Two-sided bounds on the lowest ¹D° level of the two-electron ion with Z = 1.25

Two electrons move in continuous space around a fixed nucleus of charge 1.25. In atomic units,
H = p₁²/2 + p₂²/2 − 1.25/r₁ − 1.25/r₂ + 1/r₁₂.
The ¹D° sector has L = 2, odd parity and symmetry in the positions of 1 and 2. It has no s orbitals, so its continuum starts at E∞ = −0.1953125, the 2p energy of the one-electron ion. Enclose its lowest level E₁, relative to the binding energy B₁ = E∞ − E₁.

Bounds and the final ranges are rounded outwards (lower ends down, upper ends up). Gaps, shortfalls and percentages in the text come from the printed numbers, unless stated otherwise.

Dropping the repulsion. Removing the positive term 1/r₁₂ lowers every level and leaves the hydrogenic energies −0.78125/n₁² − 0.78125/n₂², of which those with both particles above 2p lie in the continuum. So E₁ ≥ −0.28212 (2p3d), E₂ ≥ −0.24415 (2p4d) and E₃ ≥ −0.22657 (2p5d). These products are symmetrized and coupled to L = 2. The radial functions begin 2p ∝ r exp(−0.625r), 3d ∝ r² exp(−(5/12)r), 4d ∝ r²(1 − (5/48)r) exp(−0.3125r) and 5d ∝ r²(1 − (1/6)r + 0.00595r²) exp(−0.25r).

Bazley's projection. Part of the repulsion can be put back: summed over the lowest j of these states, Cauchy–Schwarz gives 1/r₁₂ ≥ Σ |m⟩(D⁻¹)ₘₙ⟨n| with Dₘₙ = ⟨m|r₁₂|n⟩. For 2p3d, 2p4d and 2p5d,
D ≈ [9.72, −2.34, −0.852; −2.34, 17.4, −4.74; −0.852, −4.74, 28.0],
D⁻¹ ≈ [0.107, 0.0161, 0.00598; 0.0161, 0.0627, 0.0111; 0.00598, 0.0111, 0.0378],
whose diagonal keeps 91%, 90% and 82% of their mean repulsions 0.117, 0.0698 and 0.0460. Adding such a matrix, unrounded, to the j energies and diagonalizing gives the bounds below, for some of the j tried. States left out keep their energies, and are named in brackets where they set a bound.
j | up to | E₁ ≥ | E₂ ≥
1 | 2p3d | −0.24415 (2p4d) | −0.22657 (2p5d)
2 | 2p4d | −0.22657 (2p5d) | −0.21702 (2p6d)
3 | 2p5d | −0.21702 (2p6d) | −0.21126 (2p7d)
11 | 2p13d | −0.19930 (2p14d) | −0.19921
12 | 2p14d | −0.19921 | −0.19879 (2p15d)
14 | 2p16d | −0.19921 | −0.19802 (2p17d)
16 | 2p18d | −0.19921 | −0.19748 (2p19d)
17 | 2p19d | −0.19921 | −0.19745
18 | 2p20d | −0.19921 | −0.19745

Temple and Lehmann. Take the bound on E₂ as ρ = −0.19745. No level lies between E₁ and ρ, so (H − E₁)(H + 0.19745) ≥ 0. Any ψ with ⟨H⟩ < −0.19745 and variance σ² then gives E₁ ≥ ⟨H⟩ − σ²/(−0.19745 − ⟨H⟩). Temple's bound uses the lowest Rayleigh–Ritz function, and Lehmann's the function that maximizes the right-hand side, among
ψ = [Aw₂P(Ω) + Aw₁P(Ω − 2)] exp(−0.625r₁ − 0.16r₂) + Aw₂P(Ω − 2) exp(−0.72r₁ − 0.72r₂) + (1 ↔ 2),
where wⱼ = xⱼ + iyⱼ, A = w₁z₂ − z₁w₂, and each P(n) is any polynomial of degree n in r₁, r₂, r₁₂ (absent for n < 0). For φ = Aw₂ exp(−0.625r₁ − 0.16r₂), with θᵢ the angle at particle i,
Hφ/φ ≈ −0.20811 − 0.77/r₂ + 1/r₁₂,
[H, r₁₂]φ/φ ≈ −5/r₁₂ + 0.625 cos θ₁ + 0.16 cos θ₂ + w₁/(w₂r₁₂),
so a factor 1 + 0.25r₁₂ cancels φ's pole at r₁₂ = 0. In ψ the exchange term adds a node there, which changes that factor to 1 + (1/6)r₁₂. The table gives the Ritz upper bound, that function's variance, the two lower bounds, and the gap from Lehmann to Ritz.
Ω | terms | Ritz | σ² | Temple | Lehmann | gap/B₁ | seconds
0 | 1 | −0.1970 | 9.36e-5 | – | – | – | 0.02
1 | 4 | −0.1985 | 1.10e-5 | −0.209 | −0.2081 | 2.6 | 0.03
2 | 12 | −0.19896 | 3.64e-6 | −0.2014 | −0.2001 | 0.30 | 0.1
3 | 28 | −0.19904 | 1.38e-6 | −0.19991 | −0.19931 | 0.072 | 0.2
4 | 55 | −0.199062 | 2.60e-7 | −0.19923 | −0.199092 | 0.0080 | 0.4
5 | 96 | −0.1990658 | 5.03e-8 | −0.199097 | −0.1990686 | 7.5e-4 | 1
6 | 154 | −0.19906629 | 7.47e-9 | −0.1990710 | −0.19906655 | 6.9e-5 | 2
7 | 232 | −0.199066357 | 1.03e-9 | −0.19906700 | −0.199066385 | 7.5e-6 | 6
Up to Ω = 0 the Ritz value exceeds −0.19745, so no lower bound is given. Interval arithmetic certifies −0.199066385 ≤ E₁ ≤ −0.199066357, and the upper bound gives the scale B₁ ≈ 0.003754.

A certificate of 8 terms:
ψ = (1 + 0.1r₁₂ − 0.0065r₁r₂ − 0.0052r₂r₁₂ + 0.0065r₁r₁₂ + 0.00019r₂³ + 0.000087r₂²r₁₂) Aw₂ exp(−0.625r₁ − 0.16r₂) + (0.89r₁₂) Aw₂ exp(−0.72r₁ − 0.72r₂) + (1 ↔ 2)
has ⟨H⟩ ≈ −0.198994 and σ² ≈ 8.46e-7. Subtracting 8.46e-7/0.001544 gives E₁ ≥ −0.19955, which is 0.13 B₁ short of the upper bound. Refitting without each term in turn, with unrounded coefficients, multiplies the shortfall by 3.3, 2.1, 2.6, 1.5, 2.6, 33, 1.3, 1.3. With so few terms the bound is still weaker than Bazley's −0.19921.

Uncertified moments of three trial functions for E₁, where a cusp is the mean logarithmic slope of ψ/A at contact:
function | Ritz, Ω = 2 | Lehmann, Ω = 2 | Ritz, Ω = 7
⟨r₁⟩ = ⟨r₂⟩ | 18.67 | 18.48 | 20.77
⟨r₁₂⟩ | 33.67 | 33.28 | 37.86
⟨1/r₁₂⟩ | 0.03414 | 0.03391 | 0.03144
cusp in r₁ (Kato's value: −0.625) | −0.6252 | −0.6249 | −0.6250

What mattered for E₁. With the space at Ω = 5 restricted in one way at a time, the unrounded bounds lie this far from the unrounded Ritz value at Ω = 7, in units of B₁:
restriction | terms | Ritz above | Lehmann below
full space | 96 | 1.4e-4 | 6.0e-4
without exp(−0.72r₁ − 0.72r₂) | 76 | 3.2e-4 | 0.0077
no r₁₂ in P | 41 | 0.017 | 0.34
even powers of r₁₂ in P | 60 | 4.7e-4 | 0.052
P linear in r₁₂ | 68 | 1.4e-4 | 0.0013
P quadratic in r₁₂ | 84 | 1.4e-4 | 6.1e-4
only the factor Aw₂ | 76 | 1.8e-4 | 0.0052
exact cusps for each factor and exponential | 73 | 2.2e-4 | 0.0040

Where the slack in E₁ is. By quadrature, each range of the larger distance holds these shares of the Ritz function's probability and variance:
max(r₁, r₂) | probability at Ω = 5 | σ² at Ω = 2 | σ² at Ω = 5
below 2 | < 0.1% | 0.5% | 29.5%
2 to 8 | 0.3% | 50.4% | 45.7%
8 to 40 | 61.2% | 39.9% | 17.6%
40 to 90 | 38.3% | 9.1% | 5.1%
above 90 | 0.2% | 0.1% | 2.1%

Bazley's slack. At j = 18, with an eigenvector of about 0.650 2p5d − 0.538 2p4d − 0.447 2p6d + 0.23 2p3d + …, the bound E₁ ≥ −0.19921 falls short of the best upper bound by 0.038 B₁. By the unrounded bounds, adding the single state 3p3d recovers 9.0% of the shortfall, 3p4d 0.023%, 3d4p 3.6%, 3d4f 36%, 4p4d 1.4% and 4d4f 6.3%. These gains needn't add, and these states together recover 55%.

What follows. Far out, the outer electron feels −0.25/r, so B = 0.03125/ν² defines an effective quantum number ν. One unit of energy is about 27.211 eV, and the approximate values come from the lower ends. The last 3 columns show how far each lower bound falls short of the best upper one, divided by that level's scale.
k | Bₖ | ≈ Bₖ in eV | ν | no repulsion | Bazley | Lehmann
1 | 0.003753857 to 0.003753885 | 0.102 | 2.885 to 2.886 | 22 | 0.038 | 7.5e-6